A wire network of five cells at flux 2/5 per square

1 · ·
2 3 3
4 5 ·

Equal digits mark the unit squares of one cell, and thin wires follow the cells' outlines. With f = 2/5 flux quanta per square, bound the lowest eigenvalue λ of (−i d/ds − a)², where a is the vector potential along a wire and junctions are Kirchhoff. In a superconductor, λ sets the Little–Parks shift of Tc.

Bounds are rounded outwards (lower ones down, upper ones up). Percentages come from the printed bounds.

From the picture's lower left corner, the junctions are at A(0, 2), B(1, 2), C(0, 1), D(1, 1), E(2, 1), F(1, 0). A ring of length P whose flux is δ from an integer costs at least (2πδ/P)². Share out each wire's kinetic energy among rings:

cells enclosed | wires | P | flux | level | share | share×level ≥
1 | AB AB′ | 4 | 2/5 | π²/25 | 1/4 | 0.0986
2 | AB AC BD CD | 4 | 2/5 | π²/25 | 1/4 | 0.0986
5 | DE DF EF | 4 | 2/5 | π²/25 | 1/4 | 0.0986
1, 2, 3 | AB′ AC BE CD DE | 10 | 8/5 | 4π²/625 | 1/4 | 0.0157
2, 3, 4 | AB AC BE CF DE DF | 10 | 8/5 | 4π²/625 | 1/4 | 0.0157
3, 4, 5 | BD BE CD CF EF | 10 | 8/5 | 4π²/625 | 1/2 | 0.0315
1, 2, 4, 5 | AB′ AC BD CF DE EF | 10 | 8/5 | 4π²/625 | 1/4 | 0.0157

No wire's shares may exceed 1 in all, and each wire collects share×level from every ring through it. The phase θ is for later.

wire | cells beside it | ℓ | θ = 2πf∫x dy | share used | cost per probability
AB | 1, 2 | 1 | 0 | 3/4 | 0.0986 + 0.0986 + 0.0157 = 0.2129
AB′ | 1 | 3 | −4π/5 | 3/4 | 0.0986 + 0.0157 + 0.0157 = 0.1300
AC | 2 | 1 | 0 | 1 | 0.0986 + 0.0157 + 0.0157 + 0.0157 = 0.1457
BD | 2, 3 | 1 | −4π/5 | 1 | 0.0986 + 0.0315 + 0.0157 = 0.1458
BE | 3 | 4 | −12π/5 | 1 | 0.0157 + 0.0157 + 0.0315 = 0.0629
CD | 2, 4 | 1 | 0 | 1 | 0.0986 + 0.0157 + 0.0315 = 0.1458
CF | 4 | 2 | 0 | 1 | 0.0157 + 0.0315 + 0.0157 = 0.0629
DE | 3, 5 | 1 | 0 | 1 | 0.0986 + 0.0157 + 0.0157 + 0.0157 = 0.1457
DF | 4, 5 | 1 | −4π/5 | 1/2 | 0.0986 + 0.0157 = 0.1143
EF | 5 | 2 | −8π/5 | 1 | 0.0986 + 0.0315 + 0.0157 = 0.1458

The cheapest wire bounds the whole, so λ ≥ 0.0629, set by BE and CF. From above, London's trial state has constant modulus. If its phase winds (0, 0, 1, 1, 0) times around the cells, its loop currents 2πj obey Kirchhoff's equations, with lengths as resistances and winding − flux as the source:

4j₁ − j₂ = −2/5
−j₁ + 4j₂ − j₃ − j₄ = −2/5
−j₂ + 6j₃ − j₅ = 1 − 4/5
−j₂ + 4j₄ − j₅ = 1 − 2/5
−j₃ − j₄ + 4j₅ = −2/5

Thus j ≈ (−0.12602, −0.10407, 0.00389, 0.10584, −0.07257), and Σj×(right side) ≈ 0.18535. Times 4π², over the total length 17, this gives λ ≤ 0.4305. The windings (0, 1, 1, 0, 0) give the next-lowest value, 0.4440.

Solving on each wire gives an exact count. The levels below k² number Σ⌊kℓ/π⌋ plus the negative pivots of the Hermitian matrix with diagonal Σ cot kℓ and off-diagonals −Σexp(iθ)/sin kℓ.

Here every kℓ is below π, so only the pivots count.

k | pivots, A to F | count
0.4991 | 3.74, 2.76, 2.92, 4.98, 0.376, 0.0098 | 0
0.4992 | 3.74, 2.76, 2.92, 4.97, 0.374, −0.0027 | 1

The count gives 0.249100 ≤ λ ≤ 0.249201. The rings reach 25% of that upper bound, and London's exceeds it by 73%.

The three methods at this and other fields:

flux f | rings' bound, best shares | λ | London's bound | windings
1/12 | 0.0313 | 0.0495 to 0.0496 | 0.0501 | (0, 0, 0, 0, 0)
1/6 | 0.111 | 0.184 to 0.185 | 0.201 | (0, 0, 0, 0, 0)
1/4 | 0.145 | 0.241 to 0.242 | 0.275 | (0, 0, 1, 0, 0)
1/3 | 0.0978 | 0.252 to 0.253 | 0.404 | (0, 0, 1, 1, 0)
2/5 | 0.0631 | 0.249100 to 0.249201 | 0.431 | (0, 0, 1, 1, 0)
5/12 | 0.0632 | 0.250 to 0.251 | 0.448 | (0, 0, 1, 1, 0)
1/2 | 0.154 | 0.251 to 0.252 | 0.443 | (0, 1, 1, 0, 1)